Bounds on ground-state correlations in the ionic Hubbard model on the two-leg ladder with flux π at n = 5/8

Spin-½ electrons move on an infinite one-dimensional lattice with sites A, B, C and D in each cell. Each cell's bonds, with the far end's cell offset in brackets, are of two types:
  α: A–C, C–A(1), with t = 1; B–D, D–B(1), with t = −1
  β (rungs): A–B, C–D, with t = 2
Each site has three bonds.

  H = −Σ_bonds t T_ij + Σ_sites [U d_i + ε n_i],

with T_ij = Σ_σ (c†_iσ c_jσ + h.c.), n_i = n_i↑ + n_i↓ and d_i = n_i↑ n_i↓. Here U = 1; ε = 1 on A and D; ε = −1 on B and C. There are n = 5/8 electrons per site, or 5/2 per cell, and e is the ground-state energy per site. What can be proved about ⟨n(B0)⟩ and ⟨d(A0)⟩ and about other local means, in any ground state averaged over the translations and point symmetries of H? Sites are named by position, so B1 is site B of cell 1.

Bounds and proved ranges are rounded outwards (lower ends down, upper ends up). Percentages and ratios come from the printed numbers.

Averaging also over spin rotations changes none of the means bounded here. The state's expectation values (moments) have the given density, and obey four more kinds of constraint. Minimizing and maximizing a mean over all symmetric moments that do so is a semidefinite program, whose dual certifies the range. Symmetries may change signs of c, so within a type a hopping on a bond of opposite t counts with a minus sign.

Positivity: ⟨O†O⟩ ≥ 0 for every O on one bond, and for all linear combinations of the following. Operators are taken from windows: those of radius 0 to 5, counted in bonds, around the site B0 hold 1, 4, 8, 12, 16 and 20 sites. The largest supplies c_i; b_i. That of radius 1 supplies S_i; {n_i, n_i²}; c_i c_i; c†_i c_j; c_i c_j; ñ_i c_j; S_i c_j; c†_i c_j c_j; S_i S_j; S_i c_l; ñ_i c_l; S_i b_j. Here a pair i, j is a bond; l is two bonds from i; ñ_i = n_i − 1; b_iσ = (2n_i,−σ − 1)c_iσ; S is the spin. Adjoints and all spin components are included. Positivity is also imposed for all O on the sites A0 B0 C0, A0 B0 D0, A0 C0 A1 and B0 D0 B1. These involve 841 moments and give e ≥ −1.6815.

Energy: a ground state lies below every trial state. Uncorrelated sites, filled at random so as to minimize just the on-site terms, have energy −0.5. A Hartree–Fock state with no appreciable local spins and about equal densities on equivalent sites gives e ≤ −1.6495. Matrix-product states of bond dimension 16, 40 and 100 give e ≤ −1.6291, −1.6463 and −1.6546. So the moments' energy is held below −1.6546.

Stationarity: ⟨[H, O]⟩ = 0 for every number-conserving O. A search among O of low degree gave 47 independent equations with no new moments, raising the bound to −1.6803. Of six simple examples, the three most violated without stationarity follow. We write P_ij = c†_i↑ c†_i↓ c_j↓ c_j↑ + h.c., X_ij = Σ_σ (c†_iσ c_jσ + h.c.) n_i,−σ, Y_ij = Σ_σ (c†_iσ c_jσ + h.c.)(n_i,−σ − n_j,−σ)², S_ij = ½ c†_i σ c_j + h.c. (σ being the Pauli matrices) and R_kij = c†_k↑ c†_k↓ (c_i↓ c_j↑ + c_j↓ c_i↑) + h.c.
O = Σ_σ c†_iσ c_jσ − h.c., with i = B0, j = A0, gives after merging equivalent terms
  −4⟨n(A0)⟩ + 4⟨n(B0)⟩ − 2⟨T(A0,B0)⟩ − ⟨X(A0,B0)⟩ + ⟨X(B0,A0)⟩ = 0.
From the best trial state's unrounded means these terms are about −1.66676, 3.33324, −1.81480, −0.15763 and 0.30422, with sum −0.00173. Without stationarity, the moments found at the lowest and highest ⟨n(B0)⟩ make it −0.95 and 0.95.
O = Σ_σ c†_iσ c_jσ − h.c., with i = C1, j = A1, gives after merging equivalent terms
  −2⟨n(A1)⟩ + 2⟨n(B1)⟩ − 2⟨T(A1,C1)⟩ − ⟨X(A1,C1)⟩ + ⟨X(C1,A1)⟩ − ⟨T(A1,A2)⟩ + ⟨T(C0,C1)⟩ = 0.
From the best trial state's unrounded means these terms are about −0.8334, 1.6666, −1.2425, −0.1203, 0.2317, −0.3614 and 0.6664, with sum 0.0071. Without stationarity, the moments found at the lowest and highest ⟨n(B0)⟩ make it −0.68 and 0.68.
O = Σ_σ n_i,−σ c†_iσ c_jσ − h.c., with i = B0, j = A0, gives after merging equivalent terms
  8⟨d(B0)⟩ − 2⟨n(A0) n(B0)⟩ + 8⟨S(A0)·S(B0)⟩ + 4⟨P(A0,B0)⟩ − 0.5⟨X(A0,B0)⟩ − 1.5⟨X(B0,A0)⟩ + 0.5⟨Y(A0,B0)⟩ + 2⟨X(B0,C0)⟩ + ⟨n(B0) T(A0,D0)⟩ − 4⟨S(B0)·S(A0,D0)⟩ − 2⟨R(B0,A0,D0)⟩ = 0.
From the best trial state's unrounded means these terms are about 1.0414, −0.4598, −0.5309, 0.2994, −0.0788, −0.4563, 0.2076, −0.0064, 0.1482, −0.4096 and 0.2442, with sum −0.0010. Without stationarity, the moments found at the lowest and highest ⟨n(B0)⟩ make it −0.25 and 0.28.

Stability: the state is a ground state of H − μN for some chemical potential μ, so ⟨O†[H − μN, O]⟩ ≥ 0. This is imposed for linear combinations of one-site operators from the window of radius 1. Since μ is unknown, they have to conserve N. For Hermitian O it is the sum rule ⟨[O, [H, O]]⟩ ≥ 0:
  O = d(B0) gives 2⟨X(B0,A0)⟩ − 2⟨X(B0,D0)⟩ ≥ 0;
  O = n(B0) gives 2⟨T(A0,B0)⟩ − 2⟨T(B0,D0)⟩ ≥ 0.

The table has the proved ranges as constraints are added, and then as some are weakened again.
constraints | ⟨n(B0)⟩ | ⟨d(A0)⟩ | seconds
single bonds and energy | 0.2786 to 1.1708 | 0.0000 to 0.3602 | <0.1
positivity and energy | 0.7299 to 0.9288 | 0.0030 to 0.0710 | 4
+ stationarity | 0.8173 to 0.8493 | 0.0112 to 0.0517 | 4
+ stability | 0.8173 to 0.8493 | 0.0113 to 0.0517 | 4
all four, with the mean-field ceiling −1.6495 | 0.8158 to 0.8510 | 0.0105 to 0.0535 | 4
no energy ceiling | 0.5944 to 0.8725 | 0.0000 to 0.3130 | 3
no energy ceiling and no stability | 0.3204 to 0.8725 | 0.0000 to 0.3594 | 3
For ⟨n(B0)⟩, stationarity narrows the range by 84%. With no ceiling it is 8.7 times as wide, and there stability cuts 50% of the range. For ⟨d(A0)⟩, stationarity narrows the range by 40%. With no ceiling it is 7.7 times as wide, and there stability cuts 13% of the range.

With all constraints, the proved ranges are these, beside uncertified values.
mean | bonds apart | proved range | best trial state | mean field
⟨n(B0)⟩ | 0 | 0.8173 to 0.8493 | 0.8333 | 0.8278
⟨n(A0)⟩ | 0 | 0.400 to 0.433 | 0.417 | 0.422
⟨d(A0)⟩ | 0 | 0.0113 to 0.0517 | 0.0344 | 0.0446
⟨d(B0)⟩ | 0 | 0.089 to 0.171 | 0.130 | 0.171
⟨T(B0,D0)⟩ | 1 | −0.669 to −0.570 | −0.621 | −0.652
⟨T(A0,B0)⟩ | 1 | 0.873 to 0.928 | 0.907 | 0.903
⟨T(D0,D1)⟩ | 2 | 0.264 to 0.439 | 0.361 | 0.408
⟨S(A0)·S(B0)⟩ | 1 | −0.112 to −0.020 | −0.066 | −0.076
⟨S(B0)·S(D0)⟩ | 1 | −0.129 to 0.016 | −0.041 | −0.040
⟨S(D0)·S(D1)⟩ | 2 | −0.135 to 0.039 | −0.016 | −0.016
⟨S(A0)·S(D0)⟩ | 2 | −0.058 to 0.032 | −0.001 | 0.000
⟨n(B0) n(D0)⟩ | 1 | 0.194 to 0.389 | 0.300 | 0.296
⟨n(A0) n(B0)⟩ | 1 | 0.153 to 0.303 | 0.230 | 0.248
⟨n(D0) n(D1)⟩ | 2 | 0.018 to 0.298 | 0.158 | 0.158
⟨n(A0) n(D0)⟩ | 2 | 0.089 to 0.256 | 0.172 | 0.178
⟨P(A0,B0)⟩ | 1 | 0.025 to 0.122 | 0.075 | 0.102

The sign of the spin correlation is antiferromagnetic for ⟨S(A0)·S(B0)⟩, and left open for ⟨S(B0)·S(D0)⟩, ⟨S(D0)·S(D1)⟩ and ⟨S(A0)·S(D0)⟩. The ranges prove, for instance, ⟨n(B0)⟩ > ⟨n(A0)⟩ and ⟨d(B0)⟩ > ⟨d(A0)⟩. The energy itself is known to 2.2% of the 1.1546 gained over the uncorrelated sites: −1.6803 ≤ e ≤ −1.6546.